He⁺ in a spherical cavity: local-energy bounds

In atomic units, H = −½∇² − 2/r acts in the 3D continuum region r < 1.5, with ψ = 0 at r = 1.5. Bound E, the second level with ℓ = 1, from both sides. Levels are counted within that sector.

Bounds, including intermediate ones, are rounded outwards (lower ones down, upper ones up). Gaps and shortfalls come from the printed numbers.

Removing the wall at r = 1.5 lowers every level, to the Coulomb level n = 1 + 2 = 3, so E ≥ −2²/(2·3²) ≥ −0.2223. A share 0.19 of the kinetic energy holds −2/r above its level n = 2, −0.5/0.19. The other 0.81 sees the empty cavity, whose second level exceeds 13.26, so E ≥ 0.81·13.26 − 0.5/0.19 ≥ 8.109. The tangent 2/r ≤ (5/8)/r² + 8/5 turns the empty cavity's Bessel order 3/2 into 1. That function's second positive zero exceeds 7.015, so E ≥ 7.015²/4.5 − 8/5 ≥ 9.335.

Put r = 1.5x and write the radial function as r f(x). On 0 < x < 1,
  Hf = [−2x f″ − 8f′ − 12f]/(9x).
The boundary condition is f(1) = 0. Any such f with one simple node and a bounded local energy e = Hf/f is the second eigenfunction of H − e, with eigenvalue 0, so E lies between the extremes of e. The node is put at x = 5/9. For e to stay finite, f needs f′(0) = −(3/2)f(0) (the cusp), f″(1) = −4f′(1) and f″(5/9) = −(36/5)f′(5/9).

Degree 5 allows:
  f = (1 − x)(5 − 9x)(830 + 1079x − 2908x² + 1239x³) = 4150 − 6225x − 22176x² + 56618x³ − 43518x⁴ + 11151x⁵,
  f′ = −6225 − 44352x + 169854x² − 174072x³ + 55755x⁴,
  f″ = −44352 + 339708x − 522216x² + 223020x³,
  9x·Hf = 518220x − 1772136x² + 1757592x³ − 369864x⁴ − 133812x⁵,
  e = (11516 − 7136x − 1652x²)/(830 + 1079x − 2908x² + 1239x³).
Expand both polynomials in x^j(1 − x)^(3 − j):
j | numerator | denominator | ratio
0 | 11516 | 830 | 13.87
1 | 27412 | 3569 | 7.68
2 | 18624 | 1740 | 10.70
3 | 2728 | 240 | 11.37
The denominators are positive, so f has no other zero and e is a weighted mean of the ratios. Rows 1 and 0, rounded outwards, prove 7.68 ≤ E ≤ 13.88. Subdivision sharpens that to 9.44 ≤ E ≤ 13.88, with e least near x = 0.52.

Degree 7 does better:
  f = (1 − x)(5 − 9x)(160 + 208x − 266x² − 525x³ + 660x⁴ − 189x⁵) = 800 − 1200x − 2802x² + 2971x³ + 8256x⁴ − 14910x⁵ + 8586x⁶ − 1701x⁷,
  f′ = −1200 − 5604x + 8913x² + 33024x³ − 74550x⁴ + 51516x⁵ − 11907x⁶,
  f″ = −5604 + 17826x + 99072x² − 298200x³ + 257580x⁴ − 71442x⁵,
  9x·Hf = 70440x − 73332x² − 497988x³ + 1093728x⁴ − 748368x⁵ + 135108x⁶ + 20412x⁷,
  e = (4696 + 8260x − 18524x² + 6180x³ + 756x⁴)/(480 + 624x − 798x² − 1575x³ + 1980x⁴ − 567x⁵).
Expand both polynomials in x^j(1 − x)^(5 − j):
j | numerator | denominator | ratio
0 | 4696 | 480 | 9.78
1 | 31740 | 3024 | 10.50
2 | 61476 | 6498 | 9.46
3 | 47128 | 4575 | 10.30
4 | 14064 | 1332 | 10.56
5 | 1368 | 144 | 9.50
Rows 2 and 4 prove 9.46 ≤ E ≤ 10.56. Subdivision sharpens that to 9.50 ≤ E ≤ 10.18, with e least at x = 1.

The next level in the sector is Δ ≈ 12.7 higher. Polynomials that share a numerical solution's node, near x = 0.5543, are fitted to flatten e about its energy. Checked exactly, they give:
degree | lower | upper | gap/Δ | seconds
7 | 9.95 | 10.18 | 0.018 | 0.01
9 | 10.0615 | 10.0682 | 5.3e-4 | 0.01
11 | 10.06477 | 10.06490 | 1.0e-5 | 0.02
13 | 10.0648355 | 10.0648369 | 1.1e-7 | 0.03

At E ≈ 10.06 the eigenfunction's series begins 1 − 1.5x − 3.63x² + 4.98x³ + 4.80x⁴ − 6.36x⁵, and f/800 begins 1 − 1.5x − 3.50x² + 3.71x³ + 10.3x⁴ − 18.6x⁵. The printed f of degree 7 has ⟨r⟩ ≈ 0.8015, against 0.8035 for the eigenfunction (both uncertified). Its bounds are 0.054 Δ apart, while its mean energy is only 1.8e-5 Δ below E (from unrounded values). With the node held at 5/9, the fit of degree 13 gives only 9.99 ≤ E ≤ 10.15, a gap of 0.013 Δ. The comparison bounds fall short of the best upper bound by 0.81 Δ (free atom), 0.15 Δ (shared kinetic energy) and 0.057 Δ (inverse-square tangent).

Local-energy bounds on the lowest level at four values of ℓ:
ℓ | lower | upper
0 | −1.696 | −1.695
1 | 1.925 | 1.926
2 | 5.171 | 5.172
3 | 8.814 | 8.815
So E lies above the lowest levels of ℓ = 0, 1, 2 and 3.